Weighted clusters for the spin-1 bilinear-biquadratic model on a partly bond-decorated Shastry–Sutherland lattice, J = (−1, −1), b = 2

Spins 1 sit on the infinite Shastry–Sutherland lattice with an extra site on each bond of one kind. Its 2D cell has six sites (A1 to A4, B1, B2), and A2(0,1) is A2 shifted by (0,1) cells. Each cell's twelve bonds form two symmetry classes:
class 1, J₁ = −1: A1–A2, A1–A2(0,1), A1–A3, A1–A3(−1,0), A2–A4, A2–A4(−1,0), A3–A4, A3–A4(0,1) (original bonds, making a connected net)
class 2, J₂ = −1: A1–B1, A2–B2, A3–B2, A4–B1(1,−1) (making three-site paths)
H = Σ J [Sᵢ·Sⱼ + b (Sᵢ·Sⱼ)²] counts each bond once, with b = 2 and ħ = 1. Bound the ground-state energy per site, e.

Bounds are rounded outwards (lower ones down, upper ones up), and a tiny safety margin can shift even round values. Unless stated otherwise, gaps and percentages come from the printed numbers.

Let c₁, c₂ be the means of ⟨S·S⟩ over each class and q₁, q₂ those of ⟨(S·S)²⟩ over each class. Then e = −(4/3)c₁ − (2/3)c₂ − (8/3)q₁ − (4/3)q₂. One bond has S·S = −2, −1, 1 at total spin 0, 1, 2, with levels −6, −1, −3. Term by term, e ≥ −2 × 6 = −12.0000.

Any state bounds e from above. These repeat a unit along the given cell vectors, perhaps with commuting or disjoint gates on top, so that interval arithmetic can evaluate them on the infinite lattice.
optimized unit | repeated by | e ≤
six unentangled spins | (1,0) (0,1) | −8 + 10⁻⁶
one 10-site and one 8-site cluster | (1,1) (1,−2) | −8.2199
one 9-site, one 8-site and one 7-site cluster joined by eight 3-site gates | (2,−2) (1,1) | −8.3039

For Anderson's cluster bound, spread one cell's total couplings, −8 for c₁, −4 for c₂, −16 for q₁ and −8 for q₂, over the matching terms in a cluster, to make an operator W. Averaged over its symmetry copies, ⟨W⟩ = 6e in the ground state, so e ≥ λ/6 for its lowest eigenvalue λ. The weights can be tuned, and other terms added with weights that cancel over equivalent places, since neither changes that average. These are six of 45 clusters tried with tuned weights, each the best trade-off of bound and simplicity in its size range, except V, picked as a weaker contrast:
I, A1 with three of its five neighbours: A1, B1, A2(0,1), A3(−1,0)
II, B1 with its two neighbours and two further sites: B1, A1, A4(−1,1), A2(0,1), A3(−1,0)
III, A1 with its five neighbours and one further site: A1, B1, A4(−1,1), A2(0,1), A3(−1,0), A2, A3
IV, A1 with its five neighbours and two further sites: A1, B1, A2, A3, B2, A4(−1,1), A2(0,1), A3(−1,0)
V, a class-1 square with four of its twelve neighbours: A1, A2, A4(−1,0), A3(−1,0), B1, B2, B1(0,−1), B2(−1,0)
VI, a square with six of its eight neighbours: A1, A2, B2, A3, A4, B1, A4(−1,0), A4(0,1), A1(1,0), A1(0,−1)

The table has certified lower bounds on e, with the number of free weights in brackets. The gap is from a row's best bound to the best trial state's energy, relative to 2.9706, that state's depth below the infinite-temperature energy −16/3.
cluster | sites | bonds by class | equal weights | tuned weights | added pair terms | added four-site terms | gap | seconds
I | 4 | 2+1 | −9.3334 | none free | none free | none free | 35% | <0.1
II | 5 | 4+2 | −9.0159 | none free | none free | none free | 24% | <0.1
III | 7 | 6+2 | −8.8029 | −8.7254 (6) | −8.7031 (8) | −8.7028 (11) | 13% | 0.4
IV | 8 | 6+4 | −8.8973 | −8.7058 (8) | −8.6833 (12) | −8.6831 (17) | 13% | 2
V | 8 | 4+4 | −8.8831 | none free | none free | none free | 19% | 0.1
VI | 10 | 8+3 | −8.7608 | −8.6348 (8) | −8.5823 (24) | not run | 9.4% | 36
On VI, tuned weights close 28% of the gap from −8.7608 and added pair terms 11%. The 7 sites of III beat the 8 of V by 0.1803.

Number the sites of VI from 1 to 10. Each row's terms share its weight evenly.
for | terms | equal weight | mean in a ground state of that W | tuned weight
c₁ | 1–2, 1–4 | −2 | −0.163 | −8.6
c₁ | 2–5, 4–5 | −2 | −0.372 | 1.6
c₁ | 2–7, 4–8 | −2 | −0.466 | −0.5
c₁ | 2–10, 4–9 | −2 | −0.466 | −0.5
c₂ | 1–6 | −4/3 | −1.457 | 1
c₂ | 2–3, 3–4 | −8/3 | −0.485 | −5
q₁ | 1–2, 1–4 | −4 | 1.924 | −10.9
q₁ | 2–5, 4–5 | −4 | 2.324 | −0.3
q₁ | 2–7, 4–8 | −4 | 2.446 | −2.4
q₁ | 2–10, 4–9 | −4 | 2.446 | −2.4
q₂ | 1–6 | −8/3 | 3.453 | −0.1
q₂ | 2–3, 3–4 | −16/3 | 2.431 | −7.9
Equal weights let q₁ be 1.924 on 1–2 but 2.446 on the equivalent 2–7. Tuning gives these two terms the weights −5.5 and −1.2, and both means become 2.293 in a mixture of the tuned W's lowest states. For total Sᶻ = 0, 1, 2, 3, 4, W's lowest levels are −51.8106, −51.7868, −51.7868, −51.4471, −51.4471, and no other sector goes below the least of them. With these rounded weights, interval Cholesky factorization proves W ≥ −51.8106, so e ≥ −8.6351. The table's −8.6348 comes from a separate certificate, with the weights tuned to seven decimals.

That optimum still tells apart operators that the lattice makes equivalent. Added terms equalize the sets (a), (b) and (c) in turn, each the best of up to four tried, using four of the 16 further free weights.
set | added terms | mean just before its turn | weight
(a) | (S·S)² on 2–4 | 2.010 | −0.71
(a) | (S·S)² on 7–10, 8–9 | 2.320 | 0.71
(b) | (S·S)² on 2–6, 4–6 | 1.965 | −1.11
(b) | (S·S)² on 3–7, 3–8 | 2.122 | 0.88
(b) | (S·S)² on 3–9, 3–10 | 2.122 | 0.23
(c) | (S·S)² on 1–9, 1–10 | 2.132 | −0.35
(c) | (S·S)² on 5–7, 5–8 | 2.291 | 0.35
The twelve earlier weights are now −2.2, 1.49, −6.42, −0.87, 1.44, −5.44, −4.57, −0.54, −7.95, −2.94, 0.77, −8.77. With this rounding, W ≥ −51.6043, so e ≥ −8.6008, a gain of 0.0343. With unrounded weights, the three steps bring 39%, 45% and 16% of the gain. The table's −8.5823 comes from a separate certificate, with all 24 free weights tuned to seven decimals.

The best lower bound is the table's entry for VI with added pair terms, whose certificate isn't printed. So −8.5823 ≤ e ≤ −8.3039, which is 0.3039 to 0.5823 below the unentangled state's −8. Diagonalizing 12 sites with periods (1,1) (1,−1) gives an uncertified −8.5331.
uncertified mean | optimum of cluster VI | best trial state | difference × coefficient in e
c₁ | −0.2824 | −0.2046 | −0.1037
c₂ | −0.5387 | −0.4475 | −0.0608
q₁ | 2.2384 | 2.1258 | 0.3003
q₂ | 2.5115 | 2.4047 | 0.1424
The last column adds up to 0.2782, which differs from cluster VI's gap of 0.2784 owing to rounding.

Retuning cluster IV, without added terms, at other values of b gives these bounds, beside its uncertified means:
b | e ≥ | c₁ | c₂ | q₁ | q₂
0.5 | −3.0001 | 1.00 | 1.00 | 1.00 | 1.00
1 | −4.0001 | 0.21 | 0.21 | 1.79 | 1.79
1.5 | −6.3318 | −0.36 | −0.40 | 2.35 | 2.38
2.5 | −11.0949 | −0.40 | −0.51 | 2.36 | 2.47
3 | −13.4924 | −0.41 | −0.56 | 2.35 | 2.50
4 | −18.3062 | −0.42 | −0.63 | 2.34 | 2.56
Used as a trial state at another b, the original ground state has energy e + (−(4/3)q₁ − (2/3)q₂)(b − 2), which can't be below that row's bound. Since e ≤ −8.3039, b = 4 gives (4/3)q₁ + (2/3)q₂ ≤ (−18.3062 + 8.3039)/(−2) ≤ 5.002 and b = 1 gives (4/3)q₁ + (2/3)q₂ ≥ (−4.0001 + 8.3039)/1 ≥ 4.303.